From DQG towards DQG+T1+T2, one inequality at a time: triplet AlP at 2.7 Å, (6e, 7o)

The bond is stretched from 2.21 to 2.7 Å. H is the Coulomb Hamiltonian of 6 electrons in the 7 natural orbitals of a ³A₂ CASSCF/cc-pVDZ solution, with 11 inner orbitals (7 a₁, 2 b₁, 2 b₂) kept full. This finite model is defined by its integrals in double precision, and its lower bounds say nothing about the continuum.

Orbitals (C2v labels; main atomic weights):
1 (a₁): σ; P 3p 61%, Al 3s 19%
2 (a₁): σ on Al; Al 3s 74%, Al 3p 19%
3 (b₁), 4 (b₂): P 3pπ
5 (b₁), 6 (b₂): Al 3pπ
7 (a₁): σ*; Al 3p 56%, P 3p 28%

The determinant Φ with occupations |2211000⟩ and unpaired spins up lies at −582.6085 hartree. E is H's lowest triplet eigenvalue, in millihartree (mEh) from there, and −E will be called the correlation energy. Starting from the DQG lower bound, how much does each short violated inequality of type T1 or T2 buy?

Energy bounds are rounded outwards (lower ones down, upper ones up). The gaps and percentages that follow come from the printed numbers.

⟨H⟩ is linear in the one- and two-electron density matrices (the moments), so its minimum under conditions that every state obeys is a lower bound, here certified in interval arithmetic. The minimizing moments are called the optimum. With annihilators a, occupations n = a†a and their total N, ⟨B†B⟩ ≥ 0 for any linear combination B of monomials aa (D), a†a† (Q) or a†a (G). For aaa (T1) or a†aa (T2), the three-electron terms cancel in ⟨B†B + BB†⟩ ≥ 0. With S_z = S = 1, the sum rules are ⟨X(N↑ − 4)⟩ = ⟨X(N↓ − 2)⟩ = ⟨XS₊⟩ = 0 for X = 1 or a†a.

Full CI (148 ³A₂ functions) gives a state Ψ with the leading weights |2211000⟩ 0.914, |2011200⟩ 0.026, |2011020⟩ 0.026, |0211002⟩ 0.011, |1211001⟩ 0.0065, |2111001⟩ 0.0025 and occupations 1.962, 1.877, 0.999, 0.999, 0.059, 0.059, 0.045. Ψ proves E ≤ −45.3592 and is numerically exact, so a lower bound's gap to that is its own slack. DQG gives E ≥ −50.78, a gap of 12% of the correlation energy, and DQG+T1+T2 gives E ≥ −45.4113 (0.11%, in 2.3 s). Each step below finds a few monomials that expose a violation in the last optimum, imposes the condition on all their combinations (a small block of its matrix), and minimizes again. Progress is given as a share of the way from DQG to DQG+T1+T2. Moments are uncertified, and those of the DQG optimum include the occupations 1.945, 1.853, 1.002, 1.002, 0.071, 0.071, 0.055.

Step 1. The optimum violates T2 on orbitals 1 [σ], 2 [σ on Al] and 7 [σ*]. Take B₁ = a†₇↑a₂↓a₁↓ and B₂ = a†₂↑a₇↓a₁↓ (braces are anticommutators).
rounded mean of | Ψ | DQG
{B₁†, B₁} = n₁↓n₂↓(1−n₇↑) + (1−n₁↓)(1−n₂↓)n₇↑ = n₇↑ + n₁↓n₂↓ − n₁↓n₇↑ − n₂↓n₇↑ | 0.9156 | 0.9101
{B₂†, B₂} = n₁↓(1−n₂↑)n₇↓ + (1−n₁↓)n₂↑(1−n₇↓) | 0.0058 | 0.0034
{B₁†, B₂} = −[n₁↓ + (1−n₁↓)]a†₂↑a†₂↓a₇↓a₇↑ = −a†₂↑a†₂↓a₇↓a₇↑ | 0.0433 | 0.0763
In the last column the cross term's size exceeds the Cauchy–Schwarz limit √(0.9101×0.0034) = 0.0556. For B = B₁ − 9B₂, ⟨B†B + BB†⟩ = 0.9101 + 81×0.0034 − 18×0.0763 = −0.1879, against 0.6060 in Ψ. Then E ≥ −50.77, up by 0.01, and 0.2% of the way.

Step 2. The optimum violates T1 on orbitals 3 [P 3pπ] and 5 [Al 3pπ]. For B = a₅↑a₃↓a₃↑, {B†, B} = n₃↑n₃↓n₅↑ + (1−n₃↑)(1−n₃↓)(1−n₅↑) = 1 − n₃↑ − n₃↓ − n₅↑ + n₃↑n₃↓ + n₃↑n₅↑ + n₃↓n₅↑ has the mean 0.001 in Ψ, but −0.002 in that optimum. Then E ≥ −50.76, up by 0.01, and 0.4% of the way.

Step 3. The optimum violates T2 on orbitals 1 [σ], 2 [σ on Al] and 7 [σ*]. Take B₁ = a†₇↑a₂↓a₁↓, B₂ = a†₂↑a₇↓a₂↓ and B₃ = a†₂↑a₇↓a₁↓.
rounded mean of | Ψ | after step 2
{B₁†, B₁} = n₁↓n₂↓(1−n₇↑) + (1−n₁↓)(1−n₂↓)n₇↑ = n₇↑ + n₁↓n₂↓ − n₁↓n₇↑ − n₂↓n₇↑ | 0.9156 | 0.9088
{B₂†, B₂} = (1−n₂↑)n₂↓n₇↓ + n₂↑(1−n₂↓)(1−n₇↓) | 0.0038 | 0.0123
{B₃†, B₃} = n₁↓(1−n₂↑)n₇↓ + (1−n₁↓)n₂↑(1−n₇↓) | 0.0058 | 0.0063
{B₁†, B₂} = −[n₂↓ + (1−n₂↓)]a†₁↓a†₂↑a₇↓a₇↑ = −a†₁↓a†₂↑a₇↓a₇↑ | −0.0320 | −0.0085
{B₁†, B₃} = −[n₁↓ + (1−n₁↓)]a†₂↑a†₂↓a₇↓a₇↑ = −a†₂↑a†₂↓a₇↓a₇↑ | 0.0433 | 0.0758
{B₂†, B₃} = [(1−n₂↑)n₇↓ − n₂↑(1−n₇↓)]a†₂↓a₁↓ = −(n₂↑ − n₇↓)a†₂↓a₁↓ | 0.0003 | 0.0080
For B = B₁ + 4B₂ − 8B₃, the last column gives ⟨B†B + BB†⟩ = 0.9088 + 16×0.0123 + 64×0.0063 − 8×0.0085 − 16×0.0758 − 64×0.0080 = −0.2840, against 0.3796 in Ψ. Then E ≥ −50.67, up by 0.09, and 2.0% of the way.

Step 4. The optimum violates T1 on orbitals 1 [σ], 2 [σ on Al] and 7 [σ*]. Take B₁ = a₇↑a₂↑a₁↓ and B₂ = a₇↑a₁↓a₁↑.
rounded mean of | Ψ | after step 3
{B₁†, B₁} = n₁↓n₂↑n₇↑ + (1−n₁↓)(1−n₂↑)(1−n₇↑) = 1 − n₁↓ − n₂↑ − n₇↑ + n₁↓n₂↑ + n₁↓n₇↑ + n₂↑n₇↑ | 0.0061 | 0.0052
{B₂†, B₂} = n₁↑n₁↓n₇↑ + (1−n₁↑)(1−n₁↓)(1−n₇↑) | 0.0046 | 0.0020
{B₁†, B₂} = −[n₁↓n₇↑ − (1−n₁↓)(1−n₇↑)]a†₂↑a₁↑ = (1 − n₁↓ − n₇↑)a†₂↑a₁↑ | 0.0033 | 0.0057
In the last column the cross term's size exceeds the Cauchy–Schwarz limit √(0.0052×0.0020) = 0.0032. For B = B₁ − B₂, ⟨B†B + BB†⟩ = 0.0052 + 0.0020 − 2×0.0057 = −0.0042, against 0.0041 in Ψ. Then E ≥ −50.62, up by 0.05, and 3.0% of the way.

Step 5. The optimum violates T2 on orbitals 1 [σ], 2 [σ on Al], 3 [P 3pπ] and 5 [Al 3pπ]. Take B₁ = a†₅↑a₃↑a₁↓ and B₂ = a†₂↑a₃↓a₃↑.
rounded mean of | Ψ | after step 4
{B₁†, B₁} = n₁↓n₃↑(1−n₅↑) + (1−n₁↓)(1−n₃↑)n₅↑ = n₅↑ + n₁↓n₃↑ − n₁↓n₅↑ − n₃↑n₅↑ | 0.9502 | 0.9438
{B₂†, B₂} = (1−n₂↑)n₃↑n₃↓ + n₂↑(1−n₃↑)(1−n₃↓) | 0.0026 | −0.0006
{B₁†, B₂} = [n₃↑ + (1−n₃↑)]a†₁↓a†₂↑a₅↑a₃↓ = a†₁↓a†₂↑a₅↑a₃↓ | 0.0190 | 0.0404
The last column's −0.0006 for B₂ is already impossible, and the cross term makes it worse. For B = B₁ − 14B₂, ⟨B†B + BB†⟩ = 0.9438 − 196×0.0006 − 28×0.0404 = −0.3050, against 0.9278 in Ψ. Then E ≥ −50.62, with no visible gain.

Step 6. The optimum violates T2 on orbitals 1 [σ], 2 [σ on Al], 4 [P 3pπ] and 6 [Al 3pπ]. Take B₁ = a†₆↑a₄↑a₁↓ and B₂ = a†₂↑a₄↓a₄↑.
rounded mean of | Ψ | after step 5
{B₁†, B₁} = n₁↓n₄↑(1−n₆↑) + (1−n₁↓)(1−n₄↑)n₆↑ = n₆↑ + n₁↓n₄↑ − n₁↓n₆↑ − n₄↑n₆↑ | 0.9502 | 0.9438
{B₂†, B₂} = (1−n₂↑)n₄↑n₄↓ + n₂↑(1−n₄↑)(1−n₄↓) | 0.0026 | −0.0006
{B₁†, B₂} = [n₄↑ + (1−n₄↑)]a†₁↓a†₂↑a₆↑a₄↓ = a†₁↓a†₂↑a₆↑a₄↓ | −0.0190 | −0.0395
The last column's −0.0006 for B₂ is already impossible, and the cross term makes it worse. For B = B₁ + 14B₂, ⟨B†B + BB†⟩ = 0.9438 − 196×0.0006 − 28×0.0395 = −0.2798, against 0.9278 in Ψ. Then E ≥ −50.60, up by 0.02, and 3.4% of the way.

Step 7. The optimum violates T1 on orbitals 1 [σ], 2 [σ on Al], 4 [P 3pπ] and 6 [Al 3pπ]. Take B₁ = a₄↑a₂↑a₁↓ and B₂ = a₆↑a₄↓a₄↑.
rounded mean of | Ψ | after step 6
{B₁†, B₁} = n₁↓n₂↑n₄↑ + (1−n₁↓)(1−n₂↑)(1−n₄↑) = 1 − n₁↓ − n₂↑ − n₄↑ + n₁↓n₂↑ + n₁↓n₄↑ + n₂↑n₄↑ | 0.9202 | 0.9158
{B₂†, B₂} = n₄↑n₄↓n₆↑ + (1−n₄↑)(1−n₄↓)(1−n₆↑) | 0.0012 | −0.0005
{B₁†, B₂} = [n₄↑ + (1−n₄↑)]a†₁↓a†₂↑a₆↑a₄↓ = a†₁↓a†₂↑a₆↑a₄↓ | −0.0190 | −0.0386
The last column's −0.0005 for B₂ is already impossible, and the cross term makes it worse. For B = B₁ + 14B₂, ⟨B†B + BB†⟩ = 0.9158 − 196×0.0005 − 28×0.0386 = −0.2630, against 0.6234 in Ψ. Then E ≥ −50.59, up by 0.01, and 3.5% of the way.

Step 8. The optimum violates T1 on orbitals 3, 4 [P 3pπ] and 5 [Al 3pπ]. Take B₁ = a₅↑a₄↑a₃↓ and B₂ = a₅↑a₄↓a₃↑.
rounded mean of | Ψ | after step 7
{B₁†, B₁} = n₃↓n₄↑n₅↑ + (1−n₃↓)(1−n₄↑)(1−n₅↑) = 1 − n₃↓ − n₄↑ − n₅↑ + n₃↓n₄↑ + n₃↓n₅↑ + n₄↑n₅↑ | 0.0052 | 0.0107
{B₂†, B₂} = n₃↑n₄↓n₅↑ + (1−n₃↑)(1−n₄↓)(1−n₅↑) | 0.0024 | 0.0002
{B₁†, B₂} = [n₅↑ + (1−n₅↑)]a†₃↓a†₄↑a₄↓a₃↑ = a†₃↓a†₄↑a₄↓a₃↑ | 0.0024 | 0.0059
In the last column the cross term's size exceeds the Cauchy–Schwarz limit √(0.0107×0.0002) = 0.0015. For B = B₁ − 2B₂, ⟨B†B + BB†⟩ = 0.0107 + 4×0.0002 − 4×0.0059 = −0.0121, against 0.0052 in Ψ. Then E ≥ −50.59, with no visible gain.

Some later steps, taken in the same way:
step | type | the block's lowest eigenvalue | E ≥ | of the way | gap over −E
10 | T1 | −0.0019 | −50.54 | 4.5% | 11%
15 | T1 | −0.0016 | −50.38 | 7.5% | 11%
20 | T1 | −0.0014 | −50.21 | 11% | 11%
30 | T1 | −0.00066 | −50.02 | 14% | 10%
40 | T2 | −0.0012 | −49.90 | 16% | 10%

At step 10, withdrawing the block of step 1, 2, 3, 4, 5, 6, 7 or 8 would cost under 0.01, under 0.01, 0.08, 0.07, 0.02, 0.01, 0.01 or under 0.01 mEh. After step 40, the whole matrices still have an eigenvalue of −0.0073 in T1 and −0.012 in T2.